First stop band for sound in a laminate of two layers

Longitudinal waves cross an infinite laminate of period 1, obeying −(p u′)′ = λ w u with λ = (2πν)². Its layers have thicknesses d = 0.4 and 0.6, moduli p = 20 and 2, and densities w = 1 and 5. Bound the frequencies ν₁ and ν₂ at the edges of the first gap.

Bounds are rounded outwards (lower ones down, upper ones up). Percentages come from the printed numbers, and those after “at least” are rounded down.

The edges are the two lowest antiperiodic eigenvalues λⱼ = 1/xⱼ, and by Hadamard's theorem the period's transfer matrix has (2 + tr T)/4 = Π(1 − λxⱼ). A layer with r = d/p, m = wd and φ² = λrm multiplies (u, pu′) by [[cos φ, r sin φ/φ], [−λm sin φ/φ, cos φ]]. The running product T is a power series with exact rational coefficients, shown here cut short and rounded:

through layer | r | m | T₁₁ | T₁₂ | T₂₁ | T₂₂
1 | 0.02 | 0.4 | 1 − 0.004λ + 2.6667×10⁻⁶λ² | 0.02 − 2.6667×10⁻⁵λ | −0.4λ + 0.00053333λ² | 1 − 0.004λ + 2.6667×10⁻⁶λ²
2 | 0.3 | 3 | 1 − 0.574λ + 0.053713λ² | 0.32 − 0.055227λ | −3.4λ + 0.64253λ² | 1 − 0.514λ + 0.044633λ²

The full, unrounded product has
(2 + tr T)/4 ≈ 1 − 0.272 λ + 0.0245863 λ² − 0.000887124 λ³ + 1.71239×10⁻⁵ λ⁴ − 2.05471×10⁻⁷ λ⁵ + …

The xⱼ are the Green's operator's eigenvalues, all positive, and Newton's identities give its traces sₙ = Σ xⱼⁿ:
s₁ = Σr Σm/4 = 0.32×3.4/4 = 0.272
s₂ ≈ 0.272 s₁ − 0.0245863 × 2 ≈ 0.0248114
s₃ ≈ 0.272 s₂ − 0.0245863 s₁ + 0.000887124 × 3 ≈ 0.00272260
s₄ ≈ 0.272 s₃ − 0.0245863 s₂ + 0.000887124 s₁ − 1.71239×10⁻⁵ × 4 ≈ 0.000303329
s₅ ≈ 0.272 s₄ − 0.0245863 s₃ + 0.000887124 s₂ − 1.71239×10⁻⁵ s₁ + 2.05471×10⁻⁷ × 5 ≈ 3.39473×10⁻⁵

Since x₁ ≤ s₁, ν₁ ≥ 0.305 (Lyapunov, Krein). The ratio sₙ/sₙ₋₁ bounds x₁ from below, being a weighted mean of the xⱼ. Likewise the roots of (s₃ − xs₂)(s₅ − xs₄) = (s₄ − xs₃)² are Ritz values, and bound x₁ and x₂ from below. From these s₂ to s₅, x² − 0.14486x + 0.0036701 ≈ 0, so x₁ ≥ 0.11212 and x₂ ≥ 0.0327. Each leaves less of s₅ for the other: x₁⁵ + x₂⁵ ≤ s₅, with x₂ ≤ x₁, gives x₁ ≤ 0.12767 and x₂ ≤ 0.111. The exact traces confirm all four. Without rounding, in terms of ν = 1/(2π√x), and ending at other traces, against a true gap of about 0.02866 (uncertified, from the roots of 2 + tr T):

last trace | ν₁ | ν₂ | share of the gap proved
1 | ≥ 0.305 | ≥ 0.431 | none
2 | [0.401, 0.527] | ≥ 0.476 | none
3 | [0.425, 0.481] | ≥ 0.478 | none
4 | [0.438, 0.477] | [0.479, 1.765] | 6.98%
5 | [0.445, 0.476] | [0.479, 0.880] | 10.5%
6 | [0.453, 0.473] | [0.481, 0.553] | 27.9%
7 | [0.4632, 0.4674] | [0.489, 0.500] | 75.4%
8 | [0.46511, 0.46561] | [0.4933, 0.4947] | 96.6%
9 | [0.465324, 0.465376] | [0.49392, 0.49409] | 99.6%

Nine traces take 11 ms and forbid 0.465376 < ν < 0.49392, a band 6.0% as wide as its central frequency. By their upper bounds, the two edges supply at least 42% and 38% of s₁, and 58% and 41% of s₃. The travel time is Σ√(rm) ≈ 0.0894 + 0.949, so Bragg's condition gives ν ≈ 0.482, inside the gap.